Young-diagram inequalities for an SU(3) strip with four sites, one triangle, one pentagon and one pendant site per cell

For each n ∈ ℤ, the sites aₙ, bₙ, cₙ and dₙ have three states (colours), P swaps two sites, and

H = Σₙ [P(aₙ, bₙ) + P(aₙ, aₙ₊₁) + P(bₙ, cₙ) + P(bₙ, dₙ) + P(dₙ, bₙ₊₁) + P(dₙ, dₙ₊₁)].

Bound the ground-state energy per cell, e, in exact rationals.

Bounds and percentage ranges are rounded outwards (lower ends down, upper ends up), but values after ≈ are rounded to the nearest. The gap and percentages come from the printed bounds.

Averaged over n, let x = ⟨P(aₙ, bₙ)⟩, y = ⟨P(aₙ, aₙ₊₁)⟩, z = ⟨P(bₙ, cₙ)⟩, u = ⟨P(bₙ, dₙ) + P(dₙ, bₙ₊₁)⟩/2 and v = ⟨P(dₙ, dₙ₊₁)⟩, so that e = x + y + z + 2u + v. A block here is two groups of sites, with one coupling inside each and one between them. The sum P(A) of all swaps in a group equals Σ(column − row) over the boxes of its Young diagram, which has at most three rows and is written by row lengths. The swaps across are P(A; B) = P(A ∪ B) − P(A) − P(B), and α⊗β → γ gives the diagrams of A, B and A ∪ B. A block's lowest level, averaged over its images under the lattice's symmetries, is a linear inequality on the means, and a linear program combines these.

Single bonds give x ≥ −1, y ≥ −1, z ≥ −1, u ≥ −1 and v ≥ −1, so e ≥ −1 − 1 − 1 − 2 − 1 = −6. Such blocks of three gain nothing in x, y, z, u and v alone.

Blocks of four sites:
- P(a₁, b₂, a₃; a₂) is least for [21]⊗[1] → [211], at −2 − 0 = −2, so x + 2y ≥ −2 (the last optimum had −3).
- P(a₁, c₁, d₁; b₁) is least for [21]⊗[1] → [211], at −2 − 0 = −2, so x + z + u ≥ −2 (was −3).
- P(d₁, c₂, d₂; b₂) is least for [21]⊗[1] → [211], at −2 − 0 = −2, so z + 2u ≥ −2 (was −3).
- P(d₁, b₂, d₃; d₂) is least for [21]⊗[1] → [211], at −2 − 0 = −2, so u + 2v ≥ −2 (was −3).
Then e = (1/2)(x + 2y) + (1/2)(x + z + u) + (1/2)(z + 2u) + (1/2)(u + 2v) ≥ −1 − 1 − 1 − 1 = −4. An optimal point is x = −1/2, y = −3/4, z = −1, u = −1/2, v = −3/4.

Blocks of five sites:
- P(d₁, a₂, c₂, d₂; b₂) is least for [22]⊗[1] → [221], at −2 − 0 = −2, tied with [31]⊗[1] → [311], so x + z + 2u ≥ −2 (was −5/2).
- P(d₁, b₂, b₃, d₃; d₂) is least for [22]⊗[1] → [221], at −2 − 0 = −2, tied with [31]⊗[1] → [311], so u + v ≥ −1 (was −5/4).
Then e = (1/2)(x + 2y) + (1/2)(x + z + 2u) + (1/2)z + (u + v) ≥ −1 − 1 − 1/2 − 1 = −7/2 = −3.5. An optimal point is x = −1, y = −1/2, z = −1, u = 0, v = −1. Such blocks of six gain nothing in x, y, z, u and v alone.

All two-group blocks of up to six among nine consecutive sites (ordered a₁, b₁, c₁, d₁, a₂, …), with 23 unknowns, stay at −7/2.

From above, take products of antisymmetrized blocks. A swap is −1 inside one, and between blocks its mean is the chance of equal colours. Periods of 1, 2 and 3 cells were searched.
- Single sites, repeated every two cells: give colour 1 to a₁, c₁, d₁, c₂, colour 2 to b₁, b₂ and colour 3 to a₂, d₂. Then x = 0, y = 0, z = 0, u = 0 and v = 0, so e ≤ 0.
- Pairs, repeated every three cells: antisymmetrize a₁a₂ in colours {1, 2}, b₁c₁ in colours {1, 3}, b₂c₂ in colours {1, 3}, d₂d₃ in colours {1, 3} and b₃c₃ in colours {1, 2}; give colour 2 to d₁ and colour 3 to a₃. Then x = (2×1/4 + 0)/3 = 1/6, y = (−1 + 2×0)/3 = −1/3, z = −1, u = (2×0 + 2×1/2 + 2×1/4)/6 = 1/4 and v = (2×0 − 1)/3 = −1/3, so e ≤ −1.
- Up to three sites, repeated every three cells: antisymmetrize a₁b₁c₁ in a singlet, d₁b₂d₂ in a singlet, a₂a₃ in colours {1, 2} and b₃c₃d₃ in a singlet; give colour 1 to c₂. Then x = (−1 + 2×1/3)/3 = −1/9, y = (2×1/3 − 1)/3 = −1/9, z = (−2×1 + 1/3)/3 = −5/9, u = (3×1/3 − 3×1)/6 = −1/3 and v = (−1 + 2×1/3)/3 = −1/9, so e ≤ −14/9 ≈ −1.5556.

Numerically, weighted clusters of 9 sites certify e ≥ −3.167 (0.4 s for the best cluster tried), and a matrix-product state of bond dimension 32 certifies e ≤ −2.495 (4 s). The gap between the rational bounds −7/2 and −14/9 is 1.94, about 43% of the best upper bound's depth below the infinite-temperature energy of 2. By the numerical bounds, the rational lower bound's own error is 17 to 52% of that gap.

The matrix-product state has x = −0.287, y = −0.496, z = −0.678, u = −0.341 and v = −0.353 (uncertified).

With coupling J on the v bonds, e = x + y + z + 2u + Jv. The inequalities above give:

J | optimal x, y, z, u, v | e ≥
0 to 1 | 0, −1, −1, −1/2, −1/2 | −3 − (1/2)J
1 to 4 | −1, −1/2, −1, 0, −1 | −5/2 − J